Temple's inequality for two electrons on an open chain of four sites

The bonds ⟨ij⟩ are 1–2, 2–3, 3–4. An up and a down electron hop with amplitude −t, and have energy U on the same site and V on bonded sites. Enclose the lowest eigenvalue E₀ for
  (a) t = 2 on 2–3 and 1 elsewhere; U = 12; V = 0
  (b) t = 1; U = 2; V = −1
  (c) t = 1; U = −4; V = 0

Bounds on energies and overlaps are rounded outwards (lower ones down, upper ones up). Percentages come from the rounded numbers as printed.

(a) Let ψ depend on the particles' sites, in the order named. No off-diagonal element is positive, so by Perron–Frobenius some ground state is nonnegative and has every symmetry. Up to the site permutation (1 4)(2 3), and exchanging the electrons, the amplitudes (with their weights) are ψ₁ on [1,1] (2), ψ₂ on [1,2] (4), ψ₃ on [1,3] (4), ψ₄ on [1,4] (2), ψ₅ on [2,2] (2), ψ₆ on [2,3] (2). The weight w counts the configurations that share an amplitude. H is symmetric for the squared norm Σ wψ², and ⟨H⟩ = Σ wψ(Hψ)/Σ wψ². On the amplitudes, H acts as
  (Hψ)₁ = 12ψ₁ − 2ψ₂
  (Hψ)₂ = −ψ₁ − 2ψ₃ − ψ₅
  (Hψ)₃ = −2ψ₂ − ψ₄ − ψ₆
  (Hψ)₄ = −2ψ₃
  (Hψ)₅ = −2ψ₂ + 12ψ₅ − 4ψ₆
  (Hψ)₆ = −2ψ₃ − 4ψ₅

Delete row and column 3. What is left maps (1, 2, 1, 2, 5) to (8, −3, 0, 0, −8), so none of its levels is below the smallest entry-by-entry ratio of the second vector to the first (Barta). By interlacing, the second level of these equations is at least β = −8/5. Then ⟨(H − E₀)(H − β)⟩ ≥ 0 gives E₀ ≥ ⟨H⟩ − σ²/(β − ⟨H⟩), for a state of variance σ² with ⟨H⟩ < β (Temple), while E₀ ≤ ⟨H⟩.

ψ = (0, 2, 3, 2, 1, 3) has Hψ = (−4, −7, −9, −6, −4, −10), and
  ⟨ψ|ψ⟩ = 16 + 36 + 8 + 2 + 18 = 80
  ⟨ψ|Hψ⟩ = −56 − 108 − 24 − 8 − 60 = −256
  ⟨Hψ|Hψ⟩ = 32 + 196 + 324 + 72 + 32 + 200 = 856
So ⟨H⟩ = −256/80 = −16/5 = −3.2 and σ² = 856/80 − (256/80)² = 0.46. In terms of the three sums, Temple's bound is (β⟨ψ|Hψ⟩ − ⟨Hψ|Hψ⟩)/(β⟨ψ|ψ⟩ − ⟨ψ|Hψ⟩), so E₀ ≥ [−(8/5)·(−256) − 856]/[−(8/5)·80 + 256] = −3.4875.

ψ = (1, 8, 10, 6, 4, 11) has Hψ = (−4, −25, −33, −20, −12, −36), and
  ⟨ψ|ψ⟩ = 2 + 256 + 400 + 72 + 32 + 242 = 1004
  ⟨ψ|Hψ⟩ = −8 − 800 − 1320 − 240 − 96 − 792 = −3256
  ⟨Hψ|Hψ⟩ = 32 + 2500 + 4356 + 800 + 288 + 2592 = 10568
So ⟨H⟩ = −3256/1004 = −814/251 ≤ −3.2430 and σ² = 10568/1004 − (3256/1004)² ≈ 0.0087. Then E₀ ≥ [−(8/5)·(−3256) − 10568]/[−(8/5)·1004 + 3256] = −3349/1031 ≥ −3.2484. This state's squared overlap with the ground state is at least (β − ⟨H⟩)/(β − E₀) (Eckart), and so by the lower bound at least 0.996.

Hence −3.2484 ≤ E₀ ≤ −3.2430, a gap of 0.17% of the trial energy's depth below the best unsymmetrized configuration (at 0). Numerically (uncertified) E₀ ≈ −3.24468, so the lower bound has 69% of the slack.

(b) Now
  (Hψ)₁ = 2ψ₁ − 2ψ₂
  (Hψ)₂ = −ψ₁ − ψ₂ − ψ₃ − ψ₅
  (Hψ)₃ = −ψ₂ − ψ₄ − ψ₆
  (Hψ)₄ = −2ψ₃
  (Hψ)₅ = −2ψ₂ + 2ψ₅ − 2ψ₆
  (Hψ)₆ = −2ψ₃ − 2ψ₅ − ψ₆

Delete row and column 3. What is left maps (2, 4, 1, 4, 5) to (−4, −10, 0, −10, −13), so β = −13/5.

ψ = (1, 2, 2, 1, 2, 3) has Hψ = (−2, −7, −6, −4, −6, −11), and
  ⟨ψ|ψ⟩ = 2 + 16 + 16 + 2 + 8 + 18 = 62
  ⟨ψ|Hψ⟩ = −4 − 56 − 48 − 8 − 24 − 66 = −206
  ⟨Hψ|Hψ⟩ = 8 + 196 + 144 + 32 + 72 + 242 = 694
So ⟨H⟩ = −206/62 = −103/31 ≤ −3.3225 and σ² = 694/62 − (206/62)² ≈ 0.1540. Then E₀ ≥ [−(13/5)·(−206) − 694]/[−(13/5)·62 + 206] = −99/28 ≥ −3.5358.

ψ = (3, 8, 8, 5, 8, 14) has Hψ = (−10, −27, −27, −16, −28, −46), and
  ⟨ψ|ψ⟩ = 18 + 256 + 256 + 50 + 128 + 392 = 1100
  ⟨ψ|Hψ⟩ = −60 − 864 − 864 − 160 − 448 − 1288 = −3684
  ⟨Hψ|Hψ⟩ = 200 + 2916 + 2916 + 512 + 1568 + 4232 = 12344
So ⟨H⟩ = −3684/1100 = −921/275 ≤ −3.3490 and σ² = 12344/1100 − (3684/1100)² ≈ 0.0054. Then E₀ ≥ [−(13/5)·(−3684) − 12344]/[−(13/5)·1100 + 3684] = −3457/1030 ≥ −3.3564. This state's squared overlap with the ground state is at least 0.990.

Hence −3.3564 ≤ E₀ ≤ −3.3490, a gap of 0.32% of the trial energy's depth below the best unsymmetrized configuration (at −1). Numerically E₀ ≈ −3.35036, so the lower bound has 82% of the slack.

(c) Now
  (Hψ)₁ = −4ψ₁ − 2ψ₂
  (Hψ)₂ = −ψ₁ − ψ₃ − ψ₅
  (Hψ)₃ = −ψ₂ − ψ₄ − ψ₆
  (Hψ)₄ = −2ψ₃
  (Hψ)₅ = −2ψ₂ − 4ψ₅ − 2ψ₆
  (Hψ)₆ = −2ψ₃ − 2ψ₅

Delete row and column 5. What is left maps (3, 1, 1, 1, 1) to (−14, −4, −3, −2, −2), so β = −14/3.

ψ = (2, 1, 1, 0, 4, 2) has Hψ = (−10, −7, −3, −2, −22, −10), and
  ⟨ψ|ψ⟩ = 8 + 4 + 4 + 32 + 8 = 56
  ⟨ψ|Hψ⟩ = −40 − 28 − 12 − 176 − 40 = −296
  ⟨Hψ|Hψ⟩ = 200 + 196 + 36 + 8 + 968 + 200 = 1608
So ⟨H⟩ = −296/56 = −37/7 ≤ −5.2857 and σ² = 1608/56 − (296/56)² ≈ 0.7755. Then E₀ ≥ [−(14/3)·(−296) − 1608]/[−(14/3)·56 + 296] = −85/13 ≥ −6.5385.

ψ = (6, 4, 2, 1, 14, 6) has Hψ = (−32, −22, −11, −4, −76, −32), and
  ⟨ψ|ψ⟩ = 72 + 64 + 16 + 2 + 392 + 72 = 618
  ⟨ψ|Hψ⟩ = −384 − 352 − 88 − 8 − 2128 − 384 = −3344
  ⟨Hψ|Hψ⟩ = 2048 + 1936 + 484 + 32 + 11552 + 2048 = 18100
So ⟨H⟩ = −3344/618 = −1672/309 ≤ −5.4110 and σ² = 18100/618 − (3344/618)² ≈ 0.0091. Then E₀ ≥ [−(14/3)·(−3344) − 18100]/[−(14/3)·618 + 3344] = −1871/345 ≥ −5.4232. This state's squared overlap with the ground state is at least 0.983.

Hence −5.4232 ≤ E₀ ≤ −5.4110, a gap of 0.86% of the trial energy's depth below the best unsymmetrized configuration (at −4). Numerically E₀ ≈ −5.4129, so the lower bound has 84% of the slack.